Two electrons in an oblate quantum dot

Two electrons in a trap with frequencies 1, 1 and 2.5 have the relative Hamiltonian H = p² + ¼[x² + y² + 6.25z²] + λ/r on ℝ³, in oscillator units, with λ = 4. E₁ ≤ E₂ ≤ … are its singlet levels that are even in z, with angular momentum 0 about that axis.

Bounds, including ρ, are rounded outwards (lower ones down, upper ones up). Gaps come from the printed numbers.

At λ = 0, the levels 2.5(i + ½) + (j + 1), with i even and j = 0, 2, …, begin with 2.25 at (0, 0), 4.25 at (0, 2), 6.25 at (0, 4), 7.25 at (2, 0), 8.25 at (0, 6) and 9.25 at (2, 2). The tangent 4/r ≥ 6/2.17 − 2r²/2.17³ takes 0.782908 off each squared trap frequency, leaving modes 2.338181 and 0.465931. So E₁ ≥ 4.399 from 2.764977 + 0.5 × 2.338181 + 1 × 0.465931 and E₂ ≥ 5.331 from 2.764977 + 0.5 × 2.338181 + 3 × 0.465931.

Trial functions are rᵏ Y(l, m = 0) exp(−0.4r²), with θ the angle from the z axis and |l| ≤ k ≤ D. H sends rᵏ to [l(l + 1) − k(k + 1)]rᵏ⁻² + λrᵏ⁻¹ + (1.6k + 2.4)rᵏ + (−0.39 + 1.3125 cos²θ)rᵏ⁺², and between l = 0, 2 and 4, cos²θ has diagonal 1/3, 11/21, 39/77 and couplings √(4/45) and √(16/245).

Levels rise with λ, and if Eₙ₊₁ ≥ ρ, a state with mean η < ρ and variance σ² proves Eₙ ≥ η − σ²/(ρ − η). So start from E₆ ≥ 9.25, and raise λ while the Ritz value of E₅ (D = 28) stays under that.
λ | Ritz values just below η | η − σ²/(ρ − η) | from here on
1.9 | 3.71, 5.44, 7.26, 8.38 | 9.1632 − (1.5×10⁻⁸)/(9.25 − 9.1632) | E₅ ≥ 9.163
3.3 | 4.55, 6.23, 7.96 | 9.1163 − (9.6×10⁻¹⁰)/(9.163 − 9.1163) | E₄ ≥ 9.116

At λ = 4, take ρ = 9.116. On the lowest three Ritz vectors, each negative eigenvalue μ of H − ρ against (H − ρ)² gives one of Lehmann's lower bounds ρ + 1/μ, from E₃ down. E₁'s gap is relative to its Coulomb shift 2.68.
D | functions | E₃ | E₂ | E₁ | σ² for E₁ | gap | time
4 | 9 | [6.51, 9.47] | [4.90, 6.99] | ≤ 4.967 | 0.25 | – | 8 ms
6 | 16 | [6.73, 8.73] | [4.93, 6.68] | [1.75, 4.94] | 0.046 | 119% | 10 ms
8 | 25 | [7.12, 8.41] | [6.42, 6.61] | [4.9265, 4.9288] | 0.0060 | 0.086% | 10 ms
12 | 49 | [8.234, 8.299] | [6.5947, 6.5961] | [4.928246, 4.928261] | 6.1×10⁻⁵ | 0.00056% | 20 ms
16 | 81 | [8.2943, 8.2956] | [6.595839, 6.595853] | [4.92825769, 4.92825780] | 4.4×10⁻⁷ | 4.1×10⁻⁶% | 70 ms
24 | 169 | [8.29551704, 8.29551720] | [6.595851457, 6.595851459] | [4.928257782, 4.928257783] | 1.4×10⁻¹¹ | 3.7×10⁻⁸% | 0.15 s
For E₁ alone, ρ = 5.331 would have served too. E₁'s trial state has weights 0.7533, 0.2164, 0.0274, 0.0027, 0.0002 in l = 0, 2, 4, 6, 8, and under 0.0001 in each other l.